# A lower bound from sets of anticommuting Pauli strings: 2 electrons in 3 orbitals of TiN⁻

TiN⁻. It lies along z. Bond lengths in Å: Ti–N 1.62. We keep 2 electrons in 3 localized RHF/def2-SVP orbitals, and freeze the other 28. Filled in the mean field: 1 = πy(Ti–N). Empty: 2 = dx²−y²(Ti), 3 = πy*(Ti–N). Only the repulsion integrals that round to at least 20 millihartree in size are kept, and the mean field of the others is included in h.

H = Σ h_pq E_pq + ½ Σ (pq|rs) (E_pq E_rs − δ_qr E_ps), where E_pq = a†_p↑ a_q↑ + a†_p↓ a_q↓. It is defined by these rounded integrals, in units of 10 millihartree, with h_pq = h_qp and (pq|rs) = (qp|rs) = (rs|pq). Any others are zero.
h11 = −68, h22 = −38, h33 = −33, h13 = 7
(11|11) = 50, (11|22) = 36, (11|33) = 44, (22|22) = 64, (22|33) = 52, (33|33) = 55
(13|13) = 13, (23|23) = 2
(11|13) = −7, (22|13) = 12, (33|13) = 5

Proved bounds are rounded outwards, and the gaps between them come from the printed numbers. Means, estimates and other approximate numbers below are rounded one at a time, so a list of them can miss its exact total in the last digit, and one that shows as zero may just be small. The bounds and gains that are used to compare choices come from unrounded coefficients, so a proof with rounded ones can differ from them. Choices that are combined are tuned again together, so their gains do not simply add.

The aim is to bound the lowest energy E with one up and one down electron from below, mainly by using which terms of H anticommute.

## Pauli strings

Give each spin orbital a qubit, and write a string as its 3 up qubits, a dot and its 3 down qubits. The Jordan–Wigner mapping turns an occupation into (1 − Z)/2, and a hop a†_p a_q + a†_q a_p into (XZ…ZX + YZ…ZY)/2, running from p to q. With fixed numbers of up and down electrons, exchanging X and Y in a half that has an even number of each, as all of ours do, leaves a string's mean unchanged, and so does exchanging the two halves, in a ground state that is even or odd under reversing all spins. So we may add up the coefficients of such equivalent strings, and later use whichever of them is convenient. Then E is the mean, in that ground state, of
27.75 − 30.5 ZII·III − 81 IZI·III − 83 IIZ·III + 18 ZZI·III + 15.5 ZIZ·III + 12.5 ZII·ZII + 18 ZII·IZI + 22 ZII·IIZ + 25 IZZ·III + 16 IZI·IZI + 26 IZI·IIZ + 13.75 IIZ·IIZ − 12 XIX·III + 36 XZX·III + 7 XZX·ZII − 12 XZX·IZI − 5 XZX·IIZ + 13 XZX·XZX + 2 IXX·IXX

Each string P has P² = 1, so 1 ± P = (1 ± P)²/2 is a square. Bounding every string by itself gives E ≥ 27.75 − 448.25 = −420.5.

## A trial state

H is small enough to diagonalize numerically, so we use the ground state and its energy to choose a short trial state, allowing up to nine configurations and 36 determinants in all. For an upper bound, mix these configurations, where |200⟩ means a†_1↑ a†_1↓ acting on the vacuum, and so on:
φ1 = |200⟩
φ2 = |002⟩
The determinant |200⟩ has the energy −2·68 + 50 = −86. By the Slater–Condon rules, the lower triangle of ⟨φi|H + 86|φj⟩ is
φ1: 0
φ2: 13, 75
Take ψ = 20 φ1 − 3 φ2. Then ⟨ψ|H + 86|ψ⟩ = −885 and ⟨ψ|ψ⟩ = 409, so E ≤ −86 − 885/409 ≤ −88.16.

## Using the numbers of electrons

A term c P wastes |c| + c ⟨P⟩, which we work out, like the later slacks and sums of squares, from unrounded means. In ψ, the strings with only Z waste about 249.2, and the others waste 83.2. But the numbers of electrons are fixed, so
M↑ = −1 + ZII·III + IZI·III + IIZ·III
is zero. So we can add ½ (M B + B M) for any B, which is the product M B without the pairs of strings that anticommute. Each string in B adds its coefficient to all its products with a single Z, so it can reduce several of them at once. We can also subtract a product (1 ± P)(1 ± P′) of commuting strings, which is a square, and wastes little if one factor nearly vanishes in ψ. We let B have a constant, each single Z and each hop with a nonzero (pq|rr), and allow every product in which P and P′ are single Z, or are ZZ that share a Z. We expect good multiples to cancel the strings whose signs are wrong for ψ, and to leave large ones with the right sign, as the next step will need those. To find the multiples, we don't use ψ, but look ahead, and tune them for a high bound together with sets of anticommuting strings of any size, with a small penalty on the products. We keep those multiples throughout, though others may suit single strings or pairs better. With multiples that were tuned numerically, together with anticommuting sets, adding
M↑ (45.25 − ZII·III − 11 IZI·III − 14 IIZ·III − 3 III·ZII − 15 III·IZI − 13.75 III·IIZ + 12 XZX·III + 12 III·XZX)
and subtracting
9.5(1 + ZII·III)(1 + III·ZII) + (1 − IZI·III)(1 − III·IZI)
leaves the constant −54 and these strings.

| string | coefficient | mean in ψ |
| --- | --- | --- |
| ZII·III | −0.25 | −0.96 |
| IZI·III | −7.75 | 1.00 |
| IIZ·III | −10 | 0.96 |
| ZZI·III | 6 | −0.96 |
| ZIZ·III | 0.5 | −1.00 |
| ZII·IIZ | 5.25 | −1.00 |
| IZI·IIZ | −2.75 | 0.96 |
| XZX·III | 12 | 0.00 |
| XZX·ZII | 19 | 0.00 |
| XZX·IIZ | 7 | 0.00 |
| XZX·XZX | 13 | −0.29 |
| IXX·IXX | 2 | 0.00 |

The products waste about 0.8. Now the strings with only Z waste about 1.3 and the others 49.2, and bounding each by itself gives E ≥ −54 − 85.5 = −139.5.

## Pairs of anticommuting strings

Two strings anticommute when the number of places at which they have different letters, neither of them I, is odd. If all the strings in A = Σ c P anticommute with each other, their cross terms cancel and A² = Σ c². So for any r ≥ √(Σ c²), r + A ≥ (r + A)²/2r ≥ 0, and the whole set costs r in place of Σ |c|. We take r to be that root, rounded up. A small term x that joins a large term z then adds only about x²/2z. So we expect a string whose mean is small to do best with a partner that is large and already has the right sign. A large string can be divided among several sets, and it is best divided in proportion to the sizes of its partners.

Searching numerically through the 32 inequivalent pairs for the best bound, and then dropping any that add little, gives these.

| set | r | slack in ψ |
| --- | --- | --- |
| −10 IIZ·III + 7.9 XZX·III | 12.75 | 3.19 |
| −2.75 IZI·IIZ + 3.5 ZII·XZX | 4.46 | 1.83 |
| 4.1 XZX·III + 5.1 ZII·XZX | 6.55 | 6.55 |
| 5.25 ZII·IIZ + 7 IIZ·XZX | 8.75 | 3.50 |
| 6 ZZI·III + 4.8 XZX·XZX | 7.69 | 0.55 |
| 10.4 XZX·ZII + 8.2 XZX·XZX | 13.25 | 10.84 |
| −7.75 IZI·III + 2 IXX·IXX | 8.01 | 0.26 |

That leaves, outside any set,
−0.25 ZII·III + 0.5 ZIZ·III
whose sizes add up to 0.75, with a slack of about 0.49 in ψ.
Hence E ≥ −54 − 12.75 − 4.46 − 6.55 − 8.75 − 7.69 − 13.25 − 8.01 − 0.75 = −116.21.

## Larger sets

The same square shows that the means of anticommuting strings obey the uncertainty relation Σ ⟨P⟩² ≤ 1. The bound above, with its best shares, would be reached if each string had the mean −c/r of its set, or ±1 outside any set. A larger set can help only if those means break the relation. Repeat the numerical search, with sets of any size. Its result includes four larger sets. The table has the three with the largest r, and for comparison four random sets, cut to their three largest strings. The last column is what each would add alone to the pairs' bound (computed, not proved).

| source | strings | means that reach the bound | their sum of squares | the same sum in ψ | gain |
| --- | --- | --- | --- | --- | --- |
| the search | ZII·IIZ, XZX·III, ZII·XZX, IXX·IXX | −0.60, −0.62, −0.78, −0.25 | 1.42 | 1.00 | 1.0 |
| the search | IIZ·III, XZX·IIZ, XZX·XZX, IYY·IXX | 0.78, −0.80, −0.62, −0.25 | 1.70 | 1.00 | 2.4 |
| the search | ZZI·III, XZX·ZII, XZX·XZX, IXX·IYY | −0.78, −0.78, −0.62, −0.25 | 1.68 | 1.00 | 3.8 |
| random | ZII·III, XZX·ZII, XZX·XZX | 1.00, −0.78, −0.62 | 2.00 | 1.00 | 0.2 |
| random | ZII·III, XZX·IIZ, XZX·XZX | 1.00, −0.80, −0.62 | 2.03 | 1.00 | 0.2 |
| random | IIZ·III, XZX·III, IXX·IXX | 0.78, −0.62, −0.25 | 1.06 | 0.91 | 0.2 |
| random | IZI·IIZ, ZII·XZX, XZX·XZX | 0.62, −0.78, −0.62 | 1.39 | 1.00 | 1.4 |

In full, that search gives these sets.

| set | r | slack in ψ |
| --- | --- | --- |
| −2.75 IZI·IIZ + 2.7 ZII·XZX + 2 XZX·XZX | 4.35 | 1.13 |
| 5.25 ZII·IIZ + 12 XZX·III + 10.4 ZII·XZX + 0.8 IXX·IXX | 16.75 | 11.50 |
| 6 ZZI·III + 5.9 XZX·ZII + 4.5 XZX·XZX + 0.5 IXX·IYY | 9.56 | 2.50 |
| −10 IIZ·III + 7 XZX·IIZ + 6.5 XZX·XZX + 0.7 IYY·IXX | 13.85 | 2.38 |

That leaves, outside any set,
−0.25 ZII·III − 7.75 IZI·III + 0.5 ZIZ·III
whose sizes add up to 8.5, with a slack of about 0.49 in ψ.
Hence E ≥ −54 − 4.35 − 16.75 − 9.56 − 13.85 − 8.5 = −107.01.

## Result

So −107.01 ≤ E ≤ −88.16 is proved for this Hamiltonian. The window is 18.85 wide (about 189 millihartree). Diagonalizing in floating point gives E ≈ −88.39, which isn't part of the proof.

# The same method for 4 electrons in 3 orbitals of [O=CH···H···SH]⁻ with H1 1.80 Å from C and 1.37 Å from S

The reacting complex [O=CH···H···SH]⁻, with H1 1.80 Å from C and 1.37 Å from S, in a straight line. We keep 4 electrons in 3 localized RHF/6-31G orbitals, and freeze the other 30. Filled in the mean field: 1 = σ(H1–S), 2 = p(S). Empty: 3 = σ*(C–H1–S). Only the repulsion integrals that round to at least 20 millihartree in size are kept, and the mean field of the others is included in h.

H = Σ h_pq E_pq + ½ Σ (pq|rs) (E_pq E_rs − δ_qr E_ps), where E_pq = a†_p↑ a_q↑ + a†_p↓ a_q↓. It is defined by these rounded integrals, in units of 5 millihartree, with h_pq = h_qp and (pq|rs) = (qp|rs) = (rs|pq). Any others are zero.
h11 = −372, h22 = −282, h33 = −181, h13 = −21
(11|11) = 119, (11|22) = 81, (11|33) = 102, (22|22) = 90, (22|33) = 67, (33|33) = 108
(12|12) = 7, (13|13) = 23
(22|13) = 13, (33|13) = −19
(12|23) = 4

The aim is to bound the lowest energy E with two up and two down electrons from below, mainly by using which terms of H anticommute.

## Pauli strings

Give each spin orbital a qubit, and write a string as its 3 up qubits, a dot and its 3 down qubits. With fixed numbers of up and down electrons, exchanging X and Y in a half that has an even number of each, as all of ours do, leaves a string's mean unchanged, and so does exchanging the two halves, in a ground state that is even or odd under reversing all spins. So we may add up the coefficients of such equivalent strings, and later use whichever of them is convenient. Then E is the mean, in that ground state, of
−520.75 + 144.5 ZII·III + 92.5 IZI·III − 30.5 IIZ·III + 37 ZZI·III + 39.5 ZIZ·III + 29.75 ZII·ZII + 40.5 ZII·IZI + 51 ZII·IIZ + 33.5 IZZ·III + 22.5 IZI·IZI + 33.5 IZI·IIZ + 27 IIZ·IIZ − 9 XIX·III − 39 XZX·III − 13 XZX·IZI + 19 XZX·IIZ + 7 XXI·XXI + 8 XXI·IXX + 23 XZX·XZX

Bounding every string by itself gives E ≥ −520.75 − 699.75 = −1220.5.

## A trial state

H is small enough to diagonalize numerically, so we use the ground state and its energy to choose a short trial state, allowing up to nine configurations and 36 determinants in all. For an upper bound, mix these configurations, where |220⟩ means a†_1↑ a†_1↓ a†_2↑ a†_2↓ acting on the vacuum, and so on:
φ1 = |220⟩
φ2 = |022⟩
The determinant |220⟩ has the energy −2·372 − 2·282 + 119 + 90 + 4·81 − 2·7 = −789. By the Slater–Condon rules, the lower triangle of ⟨φi|H + 789|φj⟩ is
φ1: 0
φ2: 23, 329
Take ψ = 50 φ1 − 3 φ2. Then ⟨ψ|H + 789|ψ⟩ = −3939 and ⟨ψ|ψ⟩ = 2509, so E ≤ −789 − 3939/2509 ≤ −790.56.

## Using the numbers of electrons

A term c P wastes |c| + c ⟨P⟩, which we work out, like the later slacks and sums of squares, from unrounded means. In ψ, the strings with only Z waste about 314.7, and the others waste 115.2. But the numbers of electrons are fixed, so
M↑ = 1 + ZII·III + IZI·III + IIZ·III
is zero. So we can add ½ (M B + B M) for any B, which is the product M B without the pairs of strings that anticommute. With multiples that were tuned numerically, together with anticommuting sets, adding
M↑ (3.75 − 31.5 ZII·III − 5.5 IZI·III + 36.5 IIZ·III − 29.75 III·ZII − 12.25 III·IZI − 21.25 III·IIZ + 9.25 XZX·III)
and subtracting
10.25(1 + IZI·III)(1 + III·IZI) + 5.75(1 − IIZ·III)(1 − III·IIZ)
leaves the constant −533.5 and these strings.

| string | coefficient | mean in ψ |
| --- | --- | --- |
| ZII·III | 87 | −0.99 |
| IZI·III | 58 | −1.00 |
| ZIZ·III | 44.5 | −1.00 |
| ZII·IZI | −1.5 | 0.99 |
| IZZ·III | 64.5 | −0.99 |
| XIX·III | 0.25 | 0.00 |
| XZX·III | −29.75 | 0.00 |
| XZX·IZI | −13 | 0.00 |
| XZX·IIZ | 19 | 0.00 |
| XXI·XXI | 7 | 0.00 |
| XXI·IXX | 8 | 0.00 |
| XZX·XZX | 23 | −0.12 |

The products waste about 0.1. Now the strings with only Z waste about 1.1 and the others 97.2, and bounding each by itself gives E ≥ −533.5 − 355.5 = −889.

## Pairs of anticommuting strings

Searching numerically through the 40 inequivalent pairs for the best bound, and then dropping any that add little, gives these.

| set | r | slack in ψ |
| --- | --- | --- |
| 64.5 IZZ·III − 29.75 XZX·III | 71.04 | 7.00 |
| 20.6 ZII·III − 13 XZX·IZI | 24.36 | 3.91 |
| 30.1 ZII·III + 19 XZX·IIZ | 35.6 | 5.72 |
| 44.5 ZIZ·III + 7 XXI·XXI | 45.05 | 0.55 |
| 58 IZI·III + 8 XXI·IYY | 58.55 | 0.55 |
| 36.3 ZII·III + 23 XZX·YZY | 42.98 | 4.19 |

That leaves, outside any set,
−1.5 ZII·IZI + 0.25 XIX·III
whose sizes add up to 1.75, with a slack of about 0.26 in ψ.
Hence E ≥ −533.5 − 71.04 − 24.36 − 35.6 − 45.05 − 58.55 − 42.98 − 1.75 = −812.83.

## Larger sets

Repeat the numerical search, with sets of any size. Its result includes three larger sets. The table has those, and for comparison four random sets, cut to their three largest strings. The last column is what each would add alone to the pairs' bound (computed, not proved).

| source | strings | means that reach the bound | their sum of squares | the same sum in ψ | gain |
| --- | --- | --- | --- | --- | --- |
| the search | IZZ·III, XZX·IIZ, XXI·XXI, YYI·IYY, XZX·YZY | −0.91, −0.53, −0.16, −0.14, −0.53 | 1.44 | 1.00 | 2.5 |
| the search | ZII·III, XZX·III, XXI·XXI, XXI·IYY | −0.85, 0.42, −0.16, −0.14 | 0.93 | 0.99 | 0.0 |
| the search | ZII·III, XZX·IZI, YYI·XXI, YYI·IYY | −0.85, 0.53, −0.16, −0.14 | 1.04 | 0.99 | 0.4 |
| random | ZII·III, XZX·IIZ, XZX·YZY | −0.85, −0.53, −0.53 | 1.29 | 1.00 | 6.0 |
| random | ZII·IZI, XZX·III, IXX·XXI | 1.00, 0.42, −0.14 | 1.19 | 0.99 | 0.2 |
| random | XZX·III, IIZ·XZX, XXI·IXX | 0.42, −0.53, −0.14 | 0.48 | 0.00 | 0.0 |
| random | IIZ·XZX, YYI·IXX, IYY·YYI | −0.53, −0.14, −0.14 | 0.32 | 0.00 | 0.0 |

In full, that search gives these sets.

| set | r | slack in ψ |
| --- | --- | --- |
| 60.5 ZII·III − 29.75 XZX·III + 2.8 XXI·XXI + 3.2 XXI·IYY | 67.56 | 7.49 |
| 26.5 ZII·III − 13 XZX·IZI + 1.2 YYI·XXI + 1.4 YYI·IYY | 29.58 | 3.27 |
| 64.5 IZZ·III + 19 XZX·IIZ + 3 XXI·XXI + 3.4 YYI·IYY + 23 XZX·YZY | 71.21 | 4.42 |

That leaves, outside any set,
58 IZI·III + 44.5 ZIZ·III − 1.5 ZII·IZI + 0.25 XIX·III
whose sizes add up to 104.25, with a slack of about 0.26 in ψ.
Hence E ≥ −533.5 − 67.56 − 29.58 − 71.21 − 104.25 = −806.1.

## Result

So −806.10 ≤ E ≤ −790.56 is proved for this Hamiltonian. The window is 15.54 wide (about 78 millihartree). Diagonalizing in floating point gives E ≈ −790.66, which isn't part of the proof.